A Robin wall in a quadratic potential

(a) A particle on x > 0, with ψ′(0) = −(1/4)ψ(0), has H = −d²/dx² + V with V = x²/2 (ħ²/2m = 1). Enclose its lowest energy E₀.
(b) As in (a), with V = 2x².

Bounds are rounded outwards (lower ones down, upper ones up). Gaps and percentages come from the rounded numbers as printed.

(a) The energy is ∫(ψ′² + Vψ²) − (1/4)ψ(0)². Completing the square with any W gives ∫((ψ′ + Wψ)² + Uψ²), with U = V + W′ − W², plus a boundary term. The boundary term is (W(0) − 1/4)ψ(0)², so W(0) = 1/4 gives E₀ ≥ inf U.

For W = 1/4, U = x²/2 − 1/16, and
  U + 1/16 = x²/2 ≥ 0
so E₀ ≥ −1/16 > −0.063.

With W = 1/4 + ax, inf U is largest near a = 0.559. For W = 1/4 + 7x/12, U = x²/2 + 7/12 − (49x²/144 + 7x/24 + 1/16), and
  U − 31/80 = 23x²/144 − 7x/24 + 2/15 = (23/144)(x − 21/23)² + 1/5520 ≥ 0
so E₀ ≥ 31/80 > 0.387.

Upper bound. In this form of the energy a trial state needs no condition at 0. Take ψ = (1 + 3x/2)φ with φ = e^(−3x/2), so that ψ′/φ = −9x/4. Averaging over the normalized φ², ⟨xⁿ⁺¹⟩/⟨xⁿ⟩ = (n + 1)/3, so ⟨x⟩ = 1/3, ⟨x²⟩ = 2/9, ⟨x³⟩ = 2/9 and ⟨x⁴⟩ = 8/27. Then
  norm = ⟨9x²/4 + 3x + 1⟩ = 1/2 + 1 + 1 = 5/2
  kinetic = ⟨81x²/16⟩ = 9/8
  potential = ⟨9x⁴/8 + 3x³/2 + x²/2⟩ = 1/3 + 1/3 + 1/9 = 7/9
Also ψ(0)²/∫φ² = 3, so E₀ ≤ (9/8 + 7/9 − 3/4)/(5/2) = 83/180 < 0.462.

Take ψ = (1 + 5x/3 + 5x²/3)φ with φ = e^(−2x), so that ψ′/φ = −10x²/3 − 1/3. Averaging over the normalized φ², ⟨xⁿ⁺¹⟩/⟨xⁿ⟩ = (n + 1)/4, so ⟨x⟩ = 1/4, ⟨x²⟩ = 1/8, ⟨x³⟩ = 3/32, ⟨x⁴⟩ = 3/32, ⟨x⁵⟩ = 15/128 and ⟨x⁶⟩ = 45/256. Then
  norm = ⟨25x⁴/9 + 50x³/9 + 55x²/9 + 10x/3 + 1⟩ = 25/96 + 25/48 + 55/72 + 5/6 + 1 = 973/288
  kinetic = ⟨100x⁴/9 + 20x²/9 + 1/9⟩ = 25/24 + 5/18 + 1/9 = 103/72
  potential = ⟨25x⁶/18 + 25x⁵/9 + 55x⁴/18 + 5x³/3 + x²/2⟩ = 125/512 + 125/384 + 55/192 + 5/32 + 1/16 = 1651/1536
Also ψ(0)²/∫φ² = 4, so E₀ ≤ (103/72 + 1651/1536 − 1)/(973/288) = 991/2224 < 0.446.

So 0.387 ≤ E₀ ≤ 0.446, a gap of 12% of the height above the sum of min V and the bare contact level (0.503). Numerically (uncertified) E₀ ≈ 0.4402. On the same scale the lower bounds −0.063 and 0.387 miss it by 100% and 11%, and the upper bounds 0.462 and 0.446 by 4.3% and 1.2%.

(b) The boundary term is (W(0) − 1/4)ψ(0)², so W(0) = 1/4 gives E₀ ≥ inf U.

For W = 1/4, U = 2x² − 1/16, and
  U + 1/16 = 2x² ≥ 0
so E₀ ≥ −1/16 > −0.063.

With W = 1/4 + ax, inf U is largest near a = 1.20. For W = 1/4 + 6x/5, U = 2x² + 6/5 − (36x²/25 + 3x/5 + 1/16), and
  U − 39/40 = 14x²/25 − 3x/5 + 13/80 = (14/25)(x − 15/28)² + 1/560 ≥ 0
so E₀ ≥ 39/40 = 0.975.

Upper bound. Take ψ = (1 + 2x)φ with φ = e^(−2x), so that ψ′/φ = −4x. Averaging over the normalized φ², ⟨xⁿ⁺¹⟩/⟨xⁿ⟩ = (n + 1)/4, so ⟨x⟩ = 1/4, ⟨x²⟩ = 1/8, ⟨x³⟩ = 3/32 and ⟨x⁴⟩ = 3/32. Then
  norm = ⟨4x² + 4x + 1⟩ = 1/2 + 1 + 1 = 5/2
  kinetic = ⟨16x²⟩ = 2
  potential = ⟨8x⁴ + 8x³ + 2x²⟩ = 3/4 + 3/4 + 1/4 = 7/4
Also ψ(0)²/∫φ² = 4, so E₀ ≤ (2 + 7/4 − 1)/(5/2) = 11/10 = 1.1.

Take ψ = (1 + 5x/2 + 9x²/2)φ with φ = e^(−3x), so that ψ′/φ = −27x²/2 + 3x/2 − 1/2. Averaging over the normalized φ², ⟨xⁿ⁺¹⟩/⟨xⁿ⟩ = (n + 1)/6, so ⟨x⟩ = 1/6, ⟨x²⟩ = 1/18, ⟨x³⟩ = 1/36, ⟨x⁴⟩ = 1/54, ⟨x⁵⟩ = 5/324 and ⟨x⁶⟩ = 5/324. Then
  norm = ⟨81x⁴/4 + 45x³/2 + 61x²/4 + 5x + 1⟩ = 3/8 + 5/8 + 61/72 + 5/6 + 1 = 265/72
  kinetic = ⟨729x⁴/4 − 81x³/2 + 63x²/4 − 3x/2 + 1/4⟩ = 27/8 − 9/8 + 7/8 − 1/4 + 1/4 = 25/8
  potential = ⟨81x⁶/2 + 45x⁵ + 61x⁴/2 + 10x³ + 2x²⟩ = 5/8 + 25/36 + 61/108 + 5/18 + 1/9 = 491/216
Also ψ(0)²/∫φ² = 6, so E₀ ≤ (25/8 + 491/216 − 3/2)/(265/72) = 842/795 < 1.060.

So 0.975 ≤ E₀ ≤ 1.060, a gap of 7.7% of the height above the sum of min V and the bare contact level (1.11). Numerically (uncertified) E₀ ≈ 1.0497. On the same scale the lower bounds −0.063 and 0.975 miss it by 100% and 6.7%, and the upper bounds 1.100 and 1.060 by 4.5% and 0.93%.